Classical spins with pseudo-dipolar terms on the kagome lattice, with J₁, P₂ and J₃

The infinite kagome lattice consists of the integer points (x, y) with x and y not both even, with metric R² = x² + xy + y². Each site has a classical unit vector S in three dimensions, and each pair of class 1 has the energy J₁ S·S′, each pair of class 2 has the energy P₂(n·S)(n·S′) and each pair of class 3 has the energy J₃ S·S′. For the separation (x, y) from S to S′, n is the shortest integer vector along (x + y, −x, −y).

class | R² | example | pairs per site
1 | 1 | (1,0) to (0,1) | 2
2 | 3 | (−1,0) to (0,1) | 2
3 | 4 | (0,1) to (2,1), a site at its midpoint | 2

Bound the ground-state energy per site, E₀, for (J₁, P₂, J₃) = (6, 2, −1), (3, 2, 2), (5, −1, −1) and (−3, −1, 2).

Decimal bounds are rounded outwards (lower ones down, upper ones up). Gaps come from the printed bounds.

The Luttinger–Tisza method relaxes |S| = 1 on every site to ⟨|S|²⟩ = 1 on average. The energy is then a quadratic form in Fourier modes, so E₀ ≥ min λ(k), where λ is the lowest eigenvalue of Λ = ½ Σ M e^(ik·r), summed over the separations r from one sublattice to another, with M the matrix of a bond S·MS′. Here k·r = ux + vy, and the sublattices are those of (0,1), (1,0) and (1,1). The nonzero upper entries are
Λ(1x,1x) = Λ(1y,1y) = Λ(1z,1z) = J₃(cos 2u + cos(2u−2v))
Λ(1x,2x) = J₁ cos(u−v) + 4P₂ cos(u+v)
Λ(1x,2y) = Λ(1x,2z) = Λ(1y,2x) = Λ(1z,2x) = −2P₂ cos(u+v)
Λ(1x,3x) = Λ(1y,3y) = J₁ cos u + P₂ cos(u−2v)
Λ(1x,3y) = Λ(1y,3x) = P₂ cos(u−2v)
Λ(1x,3z) = Λ(1y,3z) = Λ(1z,3x) = Λ(1z,3y) = −2P₂ cos(u−2v)
Λ(1y,2y) = Λ(1z,2z) = J₁ cos(u−v) + P₂ cos(u+v)
Λ(1y,2z) = Λ(1z,2y) = P₂ cos(u+v)
Λ(1z,3z) = J₁ cos u + 4P₂ cos(u−2v)
Λ(2x,2x) = Λ(2y,2y) = Λ(2z,2z) = J₃(cos(2u−2v) + cos 2v)
Λ(2x,3x) = Λ(2z,3z) = J₁ cos v + P₂ cos(2u−v)
Λ(2x,3y) = Λ(2y,3x) = Λ(2y,3z) = Λ(2z,3y) = −2P₂ cos(2u−v)
Λ(2x,3z) = Λ(2z,3x) = P₂ cos(2u−v)
Λ(2y,3y) = J₁ cos v + 4P₂ cos(2u−v)
Λ(3x,3x) = Λ(3y,3y) = Λ(3z,3z) = J₃(cos 2u + cos 2v)

Symmetric points of the zone, with some exact eigenvalues, are:
k₁ = (0°, 0°): 2J₃ − J₁ − 9P₂, 2J₃ − J₁ (×2), 2J₁ + 2J₃, 3P₂ + 2J₃ − J₁, and four more
k₂ = (90°, 0°): J₁ − 6P₂, −2J₃ (×3), −J₁ (×2), J₁ (×2), 6P₂ − J₁
k₃ = (−60°, 60°): (J₁ − 18P₂ − 2J₃)/2, −J₁ − J₃, (J₁ − 2J₃)/2 (×2), (J₁ + 6P₂ − 2J₃)/2, and four more

For (6, 2, −1), the largest singular value of M is 6 in class 1, 12 in class 2 and 1 in class 3, so term by term E₀ ≥ −2·6 − 2·12 − 2·1 = −38.
In floating point, λ = −26, −6, −14 at the symmetric points. The least found is −26, at k₁. A grid of N steps along each reciprocal period misses at most B(2π/N)²/8, where B sums bounds on Λ's second derivatives in those phases. With B = 41, the grids N = 8, 64, 8192 (refined only where needed, in interval arithmetic) each have the least λ = −26, and so prove E₀ ≥ −29.2, −26.050, −26.0001, in 0.2 s.
Coplanar spins with periods (2,0), (0,2), pointing along [−1,1,0] at (1,0); [1,0,−1] at (0,1); [0,−1,1] at (1,1), have energies per site, coupling by coupling, of (−6, −18, −2) and E = −26. So −26.0001 ≤ E₀ ≤ −26. Relative to the size of the upper bound, the gaps were 46% (terms) and 0.00038% (Luttinger–Tisza, all from the grid and rounding).

For (3, 2, 2), the largest singular value of M is 3 in class 1, 12 in class 2 and 2 in class 3, so term by term E₀ ≥ −2·3 − 2·12 − 2·2 = −34.
Here λ = −17, −9, −37/2 at the symmetric points. The least found is −37/2, at k₃. With B = 83/2, the grids N = 8, 64, 8192 have the least λ = −17.5407, −18.4858, −18.5000, and so prove E₀ ≥ −20.8, −18.536, −18.5001, in 0.2 s.
Coplanar spins with periods (2,2), (−2,4), pointing along [1,−1,0] at (1,0); [1,0,−1] at (0,1), (0,3); [0,−1,1] at (1,1), (3,1); [−1,1,0] at (3,0), (1,2); [−1,0,1] at (2,1); [0,1,−1] at (1,3), have energies (1, −18, −4/3) and E = −55/3. So −18.5001 ≤ E₀ ≤ −55/3. The gaps were 85% (terms) and 0.91% (Luttinger–Tisza).

For (5, −1, −1), the largest singular value of M is 5 in class 1, 6 in class 2 and 1 in class 3, so term by term E₀ ≥ −2·5 − 2·6 − 2·1 = −24.
Here λ = −10, −11, −10.5285 at the symmetric points. The least found is −11, at k₂. With B = 45/2, the grids N = 8, 64, 8192 each have the least λ = −11, and so prove E₀ ≥ −12.8, −11.028, −11.0001, in 0.4 s. The eigenvector at (90°, 0°) would need |S|² = (0, 3/2, 3/2) on the sublattices.
Coplanar spins, optimized in the 9-site cell with periods (2,2), (−2,4) (directions not listed), have energies (−4.8026, −6.5907, 0.8860) and E ≤ −10.5073. So −11.0001 ≤ E₀ ≤ −10.5073. The gaps were 128% (terms) and 4.7% (Luttinger–Tisza).

For (−3, −1, 2), the largest singular value of M is 3 in class 1, 6 in class 2 and 2 in class 3, so term by term E₀ ≥ −2·3 − 2·6 − 2·2 = −22.
Here λ = −8.4868, −4, −13/2 at the symmetric points. The least found is −8.7571, at k = (62.3°, 31.1°). With B = 47/2, the grids N = 8, 64, 8192 have the least λ = −8.6801, −8.7570, −8.75709, and so prove E₀ ≥ −10.5, −8.786, −8.7571, in 0.6 s. The eigenvector there would need |S|² = (1.35, 0.30, 1.35) on the sublattices.
Coplanar spins, optimized in the 15-site cell with periods (2,2), (−4,6) (directions not listed), have energies (−5.026587, −6.289656, 2.879350) and E ≤ −8.4368. So −8.7571 ≤ E₀ ≤ −8.4368. The gaps were 161% (terms) and 3.8% (Luttinger–Tisza).